Handy–Bessis bounds for a superconducting island with Josephson energy −12 sin φ + 12 cos 2φ + 15 cos 3φ

A superconducting island has H = 4n² + V in units of its charging energy e²/2C, with V = −12 sin φ + 12 cos 2φ + 15 cos 3φ. The phase φ has period 2π, and n = −i d/dφ counts Cooper pairs, with no cut-off. V has a local minimum of −33.5 at φ ≈ 1.20; a local minimum of −11.3 at φ ≈ −1.15; a local minimum of −3.84 at φ ≈ 3.00; a local maximum of 2.12 at φ ≈ 2.36; a local maximum of 20.3 at φ ≈ −2.21; a local maximum of 27.4 at φ ≈ −0.0658. Bound the lowest level, E₀.

Bounds, including derived ones, are rounded outwards (lower ones down, upper ones up). Widths come from the printed numbers.

The lowest state has no node, so cₜ = ∫ψ cos tφ dφ and sₜ = ∫ψ sin tφ dφ are the moments of a positive measure. For a test function h, (H − E)h = R with
  R = −4h″ + (−12 sin φ + 12 cos 2φ + 15 cos 3φ − E)h.
At E = E₀, ∫Rψ dφ = 0. Taking h = cos tφ and sin tφ gives
  7.5cₜ₊₃ + 6cₜ₊₂ + [4t² − E]cₜ + 6cₜ₋₂ + 7.5cₜ₋₃ − 6sₜ₊₁ + 6sₜ₋₁ = 0
  6cₜ₊₁ − 6cₜ₋₁ + 7.5sₜ₊₃ + 6sₜ₊₂ + [4t² − E]sₜ + 6sₜ₋₂ + 7.5sₜ₋₃ = 0
With c₀ = 1, in terms of E, c₁, s₁, c₂, s₂ and s₃,
  c₃ = (E + 12s₁ − 12c₂)/15
  s₄ = (12 + 4s₁ + 2Es₁ − 12c₂ + 15s₂ − 12s₃)/15
  c₄ = (−4E − 100c₁ + 10Ec₁ − 48s₁ − 27c₂ + 60s₂)/75
  s₅ = (−48 − 4E + 60c₁ + 11s₁ − 8Es₁ + 96c₂ − 220s₂ + 10Es₂ + 48s₃)/75
  c₅ = (−300 + 16E + 25c₁ − 40Ec₁ − 108s₁ − 692c₂ + 50Ec₂ − 240s₂ + 300s₃)/375

Their Toeplitz matrix must be positive. Where that fails, some h has R > 0, which the integral above forbids at E₀. At E = −24,
  h = 8.6 − 8 sin φ − 4 cos 2φ − cos 3φ
  h″ = 8 sin φ + 16 cos 2φ + 9 cos 3φ
  R = 222.9 − 36 cos φ − 303.2 sin φ − 104.8 cos 2φ + 54 sin 2φ + 69 cos 3φ − 24 sin 3φ − 24 cos 4φ − 54 sin 4φ − 36 cos 5φ − 7.5 cos 6φ
R is positive, with minimum 2.2 at φ ≈ 1.17. As h > 0 too, the local energy E + R/h exceeds E, and E₀ > −24 (Barta).
The table has the best bounds found as more moments are used, each with an exactly checked h. Diagonalization guides the search for E. The interval's width is relative to the first excitation energy, E₁ − E₀ ≈ 20.7.

moments up to | matrix size | E₀ | width | seconds
harmonic 4 | 5 | [−32, 19] | 2.5 | 0.04
harmonic 6 | 7 | [−21.8, 3] | 1.2 | 0.05
harmonic 8 | 9 | [−18.6, −16.1] | 0.12 | 0.07
harmonic 10 | 11 | [−17.64, −17.32] | 0.015 | 0.1
harmonic 12 | 13 | [−17.497, −17.466] | 0.0015 | 0.1
harmonic 14 | 15 | [−17.4828, −17.4805] | 1.1×10⁻⁴ | 0.2
harmonic 16 | 17 | [−17.48176, −17.48162] | 6.8×10⁻⁶ | 0.3
harmonic 20 | 21 | [−17.4816904, −17.4816900] | 1.9×10⁻⁸ | 0.5

Perturbation theory about the free island multiplies its lowest state by 1 + h₁ + h₂ + …, with
  h₁ = (36 sin φ − 9 cos 2φ − 5 cos 3φ)/12
  h₂ = (11700 cos φ + 32400 sin φ − 6480 cos 2φ + 9000 sin 2φ − 3600 sin 3φ + 405 cos 4φ − 2250 sin 4φ + 468 cos 5φ + 125 cos 6φ)/5760
Its partial sums, of the terms as rounded, compare with the best bounds on E₀ as follows.

order | energy term | sum | (sum − nearer bound)/(E₁ − E₀)
0 and 1 | 0 | 0 | 0.84
2 | −205/8 ≈ −25.63 | −25.63 | −0.39
3 | −40.5 | −66.13 | −2.4
4 | ≈ 11.12 | −55.01 | −1.8
5 | ≈ 382.60 | 327.59 | 17

Let E* be the lowest level for V = −12 sin φ + 12 cos 2φ + 7.5 cos 3φ. With test functions h,
  R = −4h″ + (−12 sin φ + 12 cos 2φ + 7.5 cos 3φ − E)h
  3.75cₜ₊₃ + 6cₜ₊₂ + [4t² − E]cₜ + 6cₜ₋₂ + 3.75cₜ₋₃ − 6sₜ₊₁ + 6sₜ₋₁ = 0
  6cₜ₊₁ − 6cₜ₋₁ + 3.75sₜ₊₃ + 6sₜ₊₂ + [4t² − E]sₜ + 6sₜ₋₂ + 3.75sₜ₋₃ = 0
  c₃ = (2E + 24s₁ − 24c₂)/15
  s₄ = (24 + 8s₁ + 4Es₁ − 24c₂ + 15s₂ − 24s₃)/15
  c₄ = (−16E − 200c₁ + 20Ec₁ − 192s₁ + 117c₂ + 120s₂)/75
At E = −19,
  h = 18 − 13 cos φ − 3 sin φ + 7 sin 2φ − cos 3φ − 4 sin 3φ
  h″ = 13 cos φ + 3 sin φ − 28 sin 2φ + 9 cos 3φ + 36 sin 3φ
  R = 356.25 − 425 cos φ − 317.25 sin φ + 173.25 cos 2φ + 328.25 sin 2φ + 44 cos 3φ − 238 sin 3φ − 72.75 cos 4φ + 36.75 sin 4φ − 6 cos 5φ + 2.25 sin 5φ − 3.75 cos 6φ − 15 sin 6φ
R is positive, with minimum 1.4 at φ ≈ 1.26. Also h > 0, so E* > −19.
At E = −8,
  h = 2 − 2 cos φ − 12 sin φ + cos 3φ + 2 sin 3φ
  h″ = 2 cos φ + 12 sin φ − 9 cos 3φ − 18 sin 3φ
  R = 91.75 − 30 cos φ − 84 sin φ − 67.5 cos 2φ + 63 sin 2φ + 47 cos 3φ + 16 sin 3φ + 4.5 cos 4φ − 51 sin 4φ + 6 cos 5φ + 12 sin 5φ + 3.75 cos 6φ + 7.5 sin 6φ
R is positive, with minimum 1.4 at φ ≈ 2.01. Here h changes sign at φ ≈ 0.150 and 2.65. Kept only where h < 0, so that hR < 0, the test function is a trial state of energy below E, so E* < −8.
Moments up to harmonic 20 put E* in [−14.9238442, −14.9238441], and E* − E₀ in [2.5578458, 2.5578463].